36 particles with the Coulomb repulsion 1/r in a periodic 2D cell

36 identical classical particles lie in a periodic cell of area 36, which is a 1 : √3 rectangle. They and their images interact by v(r) = 1/r, in a uniform neutralizing background. Enclose e₀, the least value of the energy per particle e.

Bounds, including those on the frustration, are rounded outwards (lower ones down, upper ones up) after allowing for numerical error, which can move even a round value. Gaps come from the printed bounds.

The edges are 4.559, 7.896, and the wave exp(2πik·x) with indices (n₁ n₂) has k² = q/62.354, where q = 3n₁² + n₂². Take Ewald's split v = s + w with s = erfc(√π r)/r, and let a hat denote the Fourier transform. Then e = b + ½ Σ s(r) + ½ Σ m ŵ(k). The first sum is over a particle's partners and images, averaged over particles, and the second over k ≠ 0, with m = |Σ exp(2πik·x)|²/1296. The constant is b = [−ŝ(0) − w(0)]/2 = −2. Both sums are nonnegative, so e₀ ≥ −2.0001.

A Bravais lattice fits if its reciprocal basis has integer indices with determinant ±36. The best found are:
basis | q | first three r (partners) | ½ Σ s | ½ Σ m ŵ | e, at most
(4 4) (4 −5) | 64, 73 | 1.013 (2), 1.082 (2), 1.14 (2) | 0.02090 | 0.02090 | −1.95820
(3 6) (2 −8) | 63, 76 | 1.005 (2), 1.104 (2), 1.126 (2) | 0.021062 | 0.021062 | −1.95787
(4 −4) (1 8) | 64, 67 | 1.013 (2), 1.037 (2), 1.208 (2) | 0.022052 | 0.022052 | −1.95589
(3 −6) (4 4) | 63, 64 | 1.005 (2), 1.013 (2), 1.285 (2) | 0.0237003 | 0.0237003 | −1.95259
None of 304 numerical descents beats the first.

Following Delsarte and Yudin, move a function g(x) = Σ g_k cos(2πk·x)/36 from the first sum to the second. Both stay nonnegative if g lies below s summed over images and g_k ≥ −ŵ(k), and the bound rises by [g₀ − g(0)]/2. Linear programs find g, and Taylor bounds on boxes prove the inequality. Gaps are relative to the 0.0418 between b and the upper bound. Unused waves have g_k = 0, so their ½ Σ m ŵ is dropped, which is listed for the best trial on the same scale. The relaxed (dual) optimum can give an unused wave an impossible m ≤ −0.002, and the first with k² < 5.5 is named.
q up to | waves | lower bound | gap | dropped | violated | seconds
19 | 36 | −1.9974 | 94% | 50% | m(2 3) = −0.82 | 0.2
39 | 74 | −1.9845 | 63% | 50% | m(3 4) = −0.71 | 0.4
67 | 124 | −1.9792 | 50% | 24% | m(4 6) = −0.054 | 0.7
139 | 250 | −1.96028 | 5.0% | under 0.1% | m(0 12) = −0.14 | 0.8
208 | 384 | −1.95960 | 3.3% | under 0.1% | m(8 5) = −0.099 | 1.7
313 | 570 | −1.95958 | 3.3% | under 0.1% | m(3 17) = −0.013 | 2.4
So −1.95958 ≤ e₀ ≤ −1.95820.

Some waves of the best certificate, with m averaged over those related by symmetry (uncertified; 0 means zero within the solvers' tolerance):
indices | number | q | k | ŵ | ŵ + g_k | m, relaxed | m, trial
(0 1) | 2 | 1 | 0.127 | 5.93 | 5.95 | 0 | 0
(1 0) | 2 | 3 | 0.219 | 2.66 | 2.67 | 0 | 0
(0 2) | 2 | 4 | 0.253 | 2.07 | 2.08 | 0 | 0
(1 7) | 4 | 52 | 0.913 | 0.0242 | 0.00622 | 0 | 0
(4 3) | 4 | 57 | 0.956 | 0.0173 | 0.0016 | 0 | 0
(2 7) | 4 | 61 | 0.989 | 0.0133 | 0 | 0.026 | 0
(3 6) | 4 | 63 | 1.005 | 0.0117 | 0 | 0.059 | 0
(0 8) | 2 | 64 | 1.013 | 0.0110 | 0.00034 | 0 | 0
(4 4) | 4 | 64 | 1.013 | 0.0110 | 0 | 0.15 | 0.50
(1 8) | 4 | 67 | 1.037 | 0.00904 | 0 | 0.20 | 0
(4 5) | 4 | 73 | 1.082 | 0.00618 | 0 | 0.28 | 0.50
(5 0) | 2 | 75 | 1.097 | 0.00545 | 0 | 0.20 | 0
(2 8) | 4 | 76 | 1.104 | 0.00512 | 0 | 0.20 | 0
(3 7) | 4 | 76 | 1.104 | 0.00512 | 0 | 0.17 | 0
(5 1) | 4 | 76 | 1.104 | 0.00512 | 0 | 0.14 | 0
(5 2) | 4 | 79 | 1.126 | 0.00425 | 0 | 0.099 | 0
(0 9) | 2 | 81 | 1.140 | 0.00375 | 0 | 0.18 | 1
(1 9) | 4 | 84 | 1.161 | 0.00312 | 0.00067 | 0 | 0
(4 6) | 4 | 84 | 1.161 | 0.00312 | 0.00076 | 0 | 0
(5 3) | 4 | 84 | 1.161 | 0.00312 | 0.00013 | 0 | 0
Over all waves, and from unrounded values, the trial's ½ Σ (ŵ + g_k) m is under 1% of the gap, and its pairs' s − g is the rest.

The infinite triangular crystal has e = −1.960516. This cell provably frustrates it, by between 0.00093 and 0.0024 per particle.